33 particles with the Riesz repulsion 1/r⁹ in a periodic 3D cell

33 identical classical particles lie in a periodic cell of volume 33, which is the primitive cell of an fcc lattice. They and their images interact by v(r) = 1/r⁹. Enclose e₀, the least value of the energy per particle e.

Bounds are rounded outwards (lower ones down, upper ones up). Gaps come from the printed bounds.

The edges are 3.6, 3.6, 3.6, and the wave exp(2πik·x) with indices (n₁ n₂ n₃) has k² = q/25.925, where q = 3n₁² + 3n₂² + 3n₃² − 2n₁n₂ − 2n₁n₃ − 2n₂n₃. Take Ewald's split v = s + w with s = ∫ exp(−τr²) τ^(7/2) dτ/Γ(9/2) over τ > π, and let a hat denote the Fourier transform. Then e = b + ½ Σ s(r) + ½ Σ m ŵ(k). The first sum is over a particle's partners and images, averaged over particles, and the second over k ≠ 0, with m = |Σ exp(2πik·x)|²/1089. The constant is b = [ŵ(0) − w(0)]/2 = 0.825. Both sums are nonnegative, so e₀ ≥ 0.82.

A Bravais lattice fits if its reciprocal basis has integer indices with determinant ±33. The best found are:
basis | q | first three r (partners) | ½ Σ s | ½ Σ m ŵ | e, at most
(1 0 3) (3 −1 1) (4 3 3) | 24, 35, 36 | 1.018 (2), 1.035 (2), 1.118 (2) | 1.52 | 0.26 | 2.61
(2 −1 2) (1 −2 −2) (4 2 1) | 27, 27, 35 | 0.982 (2), 1.075 (2), 1.107 (2) | 1.607 | 0.257 | 2.69
(3 2 3) (2 2 −1) (3 −1 0) | 24, 27, 36 | 0.97 (2), 1.035 (2), 1.139 (2) | 1.85 | 0.28 | 2.96
(2 −1 2) (2 2 −1) (1 3 3) | 27, 27, 27 | 0.982 (2), 1.041 (4), 1.2 (2) | 1.90 | 0.28 | 3.01
The best of 304 numerical descents is lower by 0.20. A particle's nearest partners average 0.18 at 1.00, 11.5 at 1.02–1.30 and 0.91 at 1.31–1.38, and its verified energy gives e₀ ≤ 2.41.

Following Delsarte and Yudin, move a function g(x) = Σ g_k cos(2πk·x)/33 from the first sum to the second. Both stay nonnegative if g lies below s summed over images and g_k ≥ −ŵ(k), and the bound rises by [g₀ − g(0)]/2. Linear programs find g, and Taylor bounds on boxes prove the inequality. Gaps are relative to the 1.59 between b and the upper bound. Unused waves have g_k = 0, so their ½ Σ m ŵ is dropped, which is listed for the best trial on the same scale. The relaxed (dual) optimum can give an unused wave an impossible m ≤ −0.002, and the first with k² < 5.5 is named.
q up to | waves | lower bound | gap | dropped | violated | seconds
8 | 26 | 0.93 | 93% | 15% | m(2 2 1) = −0.088 | 0.07
19 | 88 | 1.49 | 58% | 15% | m(3 2 1) = −0.26 | 0.2
27 | 168 | 1.83 | 36% | 12% | m(4 4 3) = −0.10 | 0.6
59 | 530 | 2.09 | 20% | under 0.1% | m(5 5 3) = −0.39 | 2.4
91 | 940 | 2.13 | 18% | under 0.1% | m(6 6 5) = −0.057 | 3.1
123 | 1458 | 2.13 | 18% | under 0.1% | m(7 6 2) = −0.032 | 11
So 2.13 ≤ e₀ ≤ 2.41.

Some waves of the best certificate, with m averaged over those related by symmetry (uncertified; 0 means zero within the solvers' tolerance):
indices | number | q | k | ŵ | ŵ + g_k | m, relaxed | m, trial
(1 1 1) | 8 | 3 | 0.340 | 2.95 | 7.49 | 0 | 4×10⁻⁵
(1 1 0) | 6 | 4 | 0.393 | 2.50 | 6.43 | 0 | 7×10⁻⁵
(2 1 1) | 12 | 8 | 0.556 | 1.33 | 3.40 | 0 | 0.0003
(2 2 1) | 24 | 11 | 0.651 | 0.840 | 2.03 | 0 | 0.0002
(2 2 2) | 8 | 12 | 0.680 | 0.723 | 1.70 | 0 | 0.00068
(2 2 0) | 6 | 16 | 0.786 | 0.400 | 0.782 | 0 | 6×10⁻⁵
(3 2 2) | 24 | 19 | 0.856 | 0.259 | 0.369 | 0 | 0.0029
(3 2 1) | 24 | 20 | 0.878 | 0.224 | 0.257 | 0 | 0.0031
(3 3 2) | 24 | 24 | 0.962 | 0.127 | 0.062 | 0 | 0.012
(3 3 1) | 24 | 27 | 1.021 | 0.0830 | 0 | 0.022 | 0.0051
(3 3 3) | 8 | 27 | 1.021 | 0.0830 | 0.033 | 0 | 0.013
(4 2 2) | 12 | 32 | 1.111 | 0.0414 | 0 | 0.33 | 0.58
(4 3 2) | 48 | 35 | 1.162 | 0.0273 | 0 | 0.16 | 0.046
(3 3 0) | 6 | 36 | 1.178 | 0.0238 | 0 | 0.14 | 0.0069
(4 3 3) | 24 | 36 | 1.178 | 0.0238 | 0.0069 | 0 | 0.024
(4 3 1) | 24 | 40 | 1.242 | 0.0138 | 0.0026 | 0 | 0.037
(4 4 3) | 24 | 43 | 1.288 | 0.00918 | 0.015 | 0 | 0.0071
(4 4 2) | 24 | 44 | 1.303 | 0.00802 | 0.012 | 0 | 0.017
Over all waves, and from unrounded values, the trial's ½ Σ (ŵ + g_k) m is 33% of the gap, with 5% from (3 2 2), and its pairs' s − g is the rest.

The infinite fcc crystal has e = 2.21. That lies within the enclosure, so no frustration is proved.